Diffusion coefficient of a lattice gas whose particles have two internal states

Each site of an infinite chain is empty (0) or holds one particle, in state X or Y. Strings of adjacent sites change at these rates:
X0 ⇌ 0X: 2 both ways
X ⇌ Y: 1 forward, 2/3 back
In equilibrium the sites are independent, and 0, X, Y have probabilities 1/6, 1/3, 1/2. Particles are conserved, so there is no gap: if nothing else is conserved, hydrodynamics predicts that a wave of small wave number k relaxes at the rate Dk². Bound the Green–Kubo coefficient D.

Bounds are rounded outwards (lower ones down, upper ones up). Percentages come from the printed bounds, and the one after “at least” is rounded down.

The density is 5/6, and the particle number's variance per site is χ = 5/36. By the Varadhan–Spohn formula, Dχ is the infimum of ΣPc(d + δG)². The sum is over the forward moves, of probability P, rate c and particle displacement d, and δG is the change in any weighted count G of local patterns. G = 0 gives Dχ ≤ (1/18)(2) = 1/9, so D ≤ 4/5.

Upper bounds. Let N count a pattern, with * for any site. Scaling one count optimally removes b²/A, where b = ΣPc·d·δG and A = ΣPc·δG². For G = N(XY) − N(YX), the flux Pc splits by (d, δG), apart from (0, 0), as (0, −1): 5/108, (0, 1): 5/108, (1, 0): 1/36, (1, 1): 1/18, (1, 2): 1/36. The distinct gains from a pattern of up to 3 sites that contains no 0, alone or less its mirror image:
G | b | A | D ≤
N(XY) | 1/18 | 2/9 | 0.7000
N(XXY) | 1/54 | 19/162 | 0.7790
N(XYY) | 1/36 | 5/36 | 0.7600
N(XY) − N(YX) | 1/9 | 7/27 | 0.4572
N(XXY) − N(YXX) | 1/27 | 25/243 | 0.7040
N(XYY) − N(YYX) | 1/18 | 17/108 | 0.6589
Together, N(XY) − N(YX), N(X*Y) − N(Y*X) and N(XYY) − N(YYX) have A = [[28,−6,14], [−6,22,5], [14,5,17]]/108 and b = (1/9, 0, 1/18). The weights −A⁻¹b = (−90/167, −30/167, 24/167) remove b·A⁻¹b, and give D ≤ 0.4264.

Lower bounds. Take other reversible rates a, of either sign, on the same moves, such that forward minus backward rates in a window equal h(window less its last site) − h(window less its first). Then ΣPa·δG = 0 for every G, and Cauchy–Schwarz gives Dχ ≥ (ΣPad)²/Σ(Pa²/c).
With each rule padded to 3 sites (an odd extra site goes on the right), take a = 5 for X00→0X0, 5 for X0X→0XX, 5 for X0Y→0XY, 3 for 0XX→0YX, 3 for 0XY→0YY, −3 for XX0→XY0, −3 for YX0→YY0, and otherwise 0. Then h = 5[X*] − 3[XX] − 3[XY] + 2[YX] + 2[YY], where brackets test a pattern. So Dχ ≥ (5/18)²/(55/36), and D ≥ 4/11.
With each rule padded to 4 sites (an odd extra site goes on the right), take a = 110 for 0X00→00X0, 110 for 0X0X→00XX, 110 for 0X0Y→00XY, 137 for XX00→X0X0, 137 for XX0X→X0XX, 137 for XX0Y→X0XY, 92 for YX00→Y0X0, 92 for YX0X→Y0XX, 92 for YX0Y→Y0XY, 27 for 0X0X→0Y0X, 48 for 0XX0→0YX0, 66 for 0XXX→0YXX, 66 for 0XXY→0YXY, 60 for 0XY0→0YY0, 66 for 0XYX→0YYX, 66 for 0XYY→0YYY, −75 for XX00→XY00, −48 for XX0X→XY0X, −75 for XX0Y→XY0Y, −18 for XXX0→XYX0, −6 for XXY0→XYY0, −60 for YX00→YY00, −33 for YX0X→YY0X, −60 for YX0Y→YY0Y, −18 for YXX0→YYX0, −6 for YXY0→YYY0, and otherwise 0. Then h = 110[*X*] − 27[X*X] − 48[XX*] + 9[XXX] − 18[XXY] + 50[XY*] + 21[XYX] − 6[XYY] + 18[Y*X] − 78[YX*] − 6[YXX] + 12[YXY] + 40[YY*] − 14[YYX] + 4[YYY]. So Dχ ≥ (55/9)²/(25477/36), and D ≥ 0.3799.

Optimizing over all patterns, or all such rates, within a window:
sites | independent choices of a | D ≥ | D ≤ | seconds
2 | 0 | none | 0.4572 | <0.01
3 | 2 | 0.3636 | 0.4262 | <0.01
4 | 5 | 0.3799 | 0.4230 | 0.02
5 | 17 | 0.4174 | 0.4227 | 0.4
6 | 50 | 0.4195 | – | 0.4

So 0.4195 ≤ D ≤ 0.4227, a width of 0.76% of the upper bound. The uncorrelated estimate G = 0 is too high by at least 89%. With the same rates at other densities (a on 5 sites, G on 4):
density | bound from G = 0 | D ≥ | D ≤
5/14 | 0.8000 | 0.5898 | 0.6002
5/8 | 0.8000 | 0.4825 | 0.4909
15/16 | 0.8000 | 0.3894 | 0.3935
45/46 | 0.8000 | 0.3791 | 0.3827